Temple and Schur bounds for Cu₄Ni as a 5-site fragment of the honeycomb lattice

Sites 1, 2, 3, 4 are Cu²⁺ (s = 1/2); site 5 is Ni²⁺ (s = 1). H = Σ J Sᵢ·Sⱼ over 4 bonds (model values, cm⁻¹):
J = 40 on 3–4, 3–5
J = 30 on 1–3, 2–4
Bound E(S), the lowest energy of total spin S, and find the ground state's spin.

Bounds are rounded outwards (lower ones down, upper ones up), and the squared elements w and the terms of Schur's sum are rounded up. Errors and differences come from the printed numbers.

With S(…) summing spins, H is H₀ = 40 S(1,4,5)·S₃ plus V = −10 S₁·S₃ + 30 S₂·S₄. If S(1,5), S(1,4,5) and S(1,3,4,5) have spins a, b and c, H₀ has Kambe's levels ε = −20 b(b+1) + 20 c(c+1) − 15. Piece by piece,
  −10 S₁·S₃ ≥ −10×(1/2)×(1/2) = −2.5
  30 S₂·S₄ ≥ −30×(1/2)×(1/2 + 1) = −22.5
So V ≥ −2.5 − 22.5 = −25.

By Weyl, a sector's nth level is at least its nth ε − 25; ρ is this bound for n = 2. Its first Kambe state has ⟨H⟩ = η ≥ E, where each bond of V adds J × projection factors × the dot product of the groups it joins. V's squared elements w to other states follow from 6j symbols, and only nonzero ones are listed. Temple gives E ≥ η − Σw/(ρ − η) if η < ρ. The Schur complement gives E ≥ L if L < ρ and Σ w/(ε − 25 − L) ≤ η − L.

S = 1, 6 multiplets: (a, b, c) = (3/2, 2, 3/2) at ε = −60, (1/2, 1, 1/2) at −40, (3/2, 1, 1/2) at −40, (1/2, 0, 1/2) at 0, …
  η = −60 − 10×(1/4)×(−3/2) + 30×(3/10)×(−5/4) = −67.5, and ρ = −65.
  To (3/2, 1, 1/2) at −40: w = 30²×5/24 = 187.5
  To (1/2, 1, 3/2) at 20: w = 10²×5/24 < 20.84
  To (3/2, 1, 3/2) at 20: w = (−10 + 30)²×5/192 < 10.42
  Temple: E ≥ −67.5 − 218.76/2.5 ≥ −155.01, worse than Weyl's −85.
  Schur: L = −80.23 works, as 187.5/15.23 + 20.84/75.23 + 10.42/75.23 ≤ 12.312 + 0.278 + 0.139 = 12.729 ≤ 12.73.

S = 0, 3 multiplets: (a, b, c) = (1/2, 1, 1/2) at ε = −40, (3/2, 1, 1/2) at −40, (1/2, 0, 1/2) at 0.
  η = −40 − 10×(−1/6)×(−1) + 30×(2/3)×(−3/4) = −170/3, between −56.667 and −56.666. The lowest ε is degenerate, so Weyl's E ≥ −65 stands.

S = 2, 4 multiplets: (a, b, c) = (3/2, 2, 3/2) at ε = −60, (1/2, 1, 3/2) at 20, (3/2, 1, 3/2) at 20, (3/2, 2, 5/2) at 40.
  η = −60 − 10×(1/4)×(−3/2) + 30×(3/10)×(3/4) = −49.5, and ρ = −5.
  To (1/2, 1, 3/2) at 20: w = 10²×5/24 < 20.84
  To (3/2, 1, 3/2) at 20: w = (−5×10 − 3×30)²×1/960 < 20.42
  To (3/2, 2, 5/2) at 40: w = 30²×3/200 = 13.5
  Temple: E ≥ −49.5 − 54.76/44.5 ≥ −50.74.
  Schur: L = −50.62 works, as 20.84/45.62 + 20.42/45.62 + 13.5/65.62 ≤ 0.457 + 0.448 + 0.206 = 1.111 ≤ 1.12.

Diagonalization certifies −73.453 ≤ E(1) ≤ −73.452. Errors from that upper end, relative to η − E ≈ −67.5 + 73.452 = 5.952, with Schur and Ritz keeping the lowest Kambe states exactly:
  Weyl: ≥ −85 (194%)
  Temple: ≥ −155.01 (1370%)
  1 state: ≥ −80.23 (114%), ≤ −67.5 (100%)
  3 states: ≥ −73.56 (1.8%), ≤ −72.94 (8.6%)
  4 states: ≥ −73.59 (2.3%), ≤ −72.97 (8.1%)
Schur's bound holds at every size, but need not rise with it.
Second-order perturbation theory, −67.5 − 187.5/20 − 20.84/80 − 10.42/80 ≈ −77.27, is too low by 64% of η − E.

For other spins Weyl gives E(3) ≥ 15 from (3/2, 2, 5/2). So S = 1 is lowest, by between −65 + 73.452 = 8.452 and −56.666 + 73.453 = 16.787 cm⁻¹.